Borromean windows of AABC and its parts, in Morse wells

Particles move in the three-dimensional continuum at zero total momentum, with H = Σkᵢpᵢ² + gΣxᵢⱼ v(rᵢⱼ), p = −i∇ and v(r) = exp(−2r) − exp(−r). Here k = ħ²/2m is 1 for A, 1 for B and 1 for C, and x is 0.8 for AA, 1 for AB, 1 for AC and 0 for BC. Like particles are bosons. For AAB, AAC, ABC and AABC, numbered as written, bound the critical g above which H has negative spectrum. Which can be bound while none of their parts is?

Bounds are rounded outwards (lower ones down, upper ones up), which can only narrow a proved window. The table's ratios come from the printed bounds, and are also rounded outwards.

Counting nodes at zero energy shows that p² + gv first binds at g₀ ∈ [1.8283, 1.8284]. So a pair binds at g₀(kᵢ + kⱼ)/x, which is in [4.570, 4.571] for AA, [3.656, 3.657] for AB and [3.656, 3.657] for AC.
If the kinetic energy T is at least Σaᵢⱼpᵢⱼ², with each pᵢⱼ conjugate to rᵢⱼ, then H ≥ 0 for g ≤ g₀ min(a/x). The naive shares (kᵢ + kⱼ)/(number of bodies − 1) drop each pair's overall motion, and Hall and Post's (kᵢ + kⱼ)(mᵢ + mⱼ)/Σm do not. Better still, take a simplex with squared edges Dᵢⱼ, put (Dⱼₗ − Dᵢₗ)/2Dᵢⱼ of each spectator's pₗ into pᵢⱼ, match T whenever pᵢ = −pⱼ and the rest vanish, and tune D until a is nearly proportional to x. Shares and their equations are exact rationals, used unrounded, and decimals of a/x are rounded down. In the other direction, a trial state has negative energy above g = ⟨T⟩/⟨−Σxv⟩.

AAB. For AA and AB, the naive a/x = (5/4, 1) gives 1.828, and Hall and Post's (5/3, 4/3) gives 2.437. Edges D₁₂ = 23 and D₁₃ = 21 give p₁₂ = (p₁ − p₂)/2 and p₁₃ = (p₁ − p₃)/2 − (1/21)p₂. Matching needs
a₁₂ + 0.5998 a₁₃ ≈ 2
(1/4) a₁₂ + 1.2046 a₁₃ ≈ 2
so T ≈ 1.147 p₁₂² + 1.422 (p₁₃² + p₂₃²). Now a/x ≥ (1.433, 1.422), and nothing binds up to 2.599. A Gaussian with ⟨r²⟩ ≈ (20.7, 19.0) has ⟨T⟩ ≤ 0.4618 and ⟨Σxv⟩ ≤ −0.1193, so its energy is negative from g = 3.871.

AAC. For AA and AC, the naive a/x = (5/4, 1) gives 1.828, and Hall and Post's (5/3, 4/3) gives 2.437. Edges D₁₂ = 23 and D₁₃ = 21 give p₁₂ = (p₁ − p₂)/2 and p₁₃ = (p₁ − p₃)/2 − (1/21)p₂. Matching needs
a₁₂ + 0.5998 a₁₃ ≈ 2
(1/4) a₁₂ + 1.2046 a₁₃ ≈ 2
so T ≈ 1.147 p₁₂² + 1.422 (p₁₃² + p₂₃²). Now a/x ≥ (1.433, 1.422), and nothing binds up to 2.599. A Gaussian with ⟨r²⟩ ≈ (20.7, 19.0) has ⟨T⟩ ≤ 0.4618 and ⟨Σxv⟩ ≤ −0.1193, so its energy is negative from g = 3.871.

ABC. For AB and AC, the naive a/x = (1, 1) gives 1.828, and Hall and Post's (4/3, 4/3) gives 2.437. Edges D₁₂ = 26, D₁₃ = 26 and D₂₃ = 38 give p₁₂ = (p₁ − p₂)/2 + (3/13)p₃, p₁₃ = (p₁ − p₃)/2 + (3/13)p₂ and p₂₃ = (p₂ − p₃)/2. Matching needs
a₁₂ + (49/676) a₁₃ + (1/4) a₂₃ = 2
(49/676) a₁₂ + a₁₃ + (1/4) a₂₃ = 2
(361/676) a₁₂ + (361/676) a₁₃ + a₂₃ = 2
so T = (676/363) p₁₂² + (676/363) p₁₃² + (4/363) p₂₃². Now a/x ≥ (1.862, 1.862), and nothing binds up to 3.404. A Gaussian with ⟨r²⟩ ≈ (19.4, 19.4, 28.4) has ⟨T⟩ ≤ 0.4322 and ⟨Σxv⟩ ≤ −0.08534, so its energy is negative from g = 5.065.

AABC. For AA, AB and AC, the naive a/x = (5/6, 2/3, 2/3) gives 1.218, and Hall and Post's (5/4, 1, 1) gives 1.828. Edges D₁₂ = 43, D₁₃ = 47, D₁₄ = 47 and D₃₄ = 60 give p₁₂ = (p₁ − p₂)/2, p₁₃ = (p₁ − p₃)/2 + (2/47)p₂ + (13/94)p₄, p₁₄ = (p₁ − p₄)/2 + (2/47)p₂ + (13/94)p₃ and p₃₄ = (p₃ − p₄)/2. Matching needs
a₁₂ + 0.4185 a₁₃ + 0.4185 a₁₄ ≈ 2
(1/4) a₁₂ + 1.2944 a₁₃ + 0.1400 a₁₄ + (1/4) a₃₄ ≈ 2
(1/4) a₁₂ + 0.1400 a₁₃ + 1.2944 a₁₄ + (1/4) a₃₄ ≈ 2
0.8148 a₁₃ + 0.8148 a₁₄ + a₃₄ ≈ 2
so T ≈ 0.9763 p₁₂² + 1.223 (p₁₃² + p₂₃²) + 1.223 (p₁₄² + p₂₄²) + 0.006920 p₃₄². Now a/x ≥ (1.220, 1.222, 1.222), and nothing binds up to 2.230. A Gaussian with ⟨r²⟩ ≈ (18.1, 19.7, 19.7, 25.2) has ⟨T⟩ ≤ 0.6798 and ⟨Σxv⟩ ≤ −0.2046, so its energy is negative from g = 3.323.

Sums of correlated Gaussians (their number and time in brackets) give upper bounds. The last column is the critical g relative to the g at which one of the cluster's pairs first binds, so it is at most 1.
cluster | critical g ≥ | ≤, small basis | ≤, large basis | ratio
AAB | 2.599 | 3.124 (8, 0.3 s) | 3.107 (32, 2.1 s) | [0.710, 0.850]
AAC | 2.599 | 3.124 (8, 0.3 s) | 3.107 (32, 2.2 s) | [0.710, 0.850]
ABC | 3.404 | 3.758 (8, 0.2 s) | 3.636 (32, 0.9 s) | [0.930, 0.995]
AABC | 2.230 | 2.808 (10, 0.5 s) | 2.779 (48, 12 s) | [0.609, 0.761]
AAB is bound with no bound part for 3.107 < g ≤ 3.656. AAC is bound with no bound part for 3.107 < g ≤ 3.656. ABC is bound with no bound part for 3.636 < g ≤ 3.656. AABC has negative spectrum before any pair does, but AAB is only excluded up to 2.599, so which of them binds first is undecided.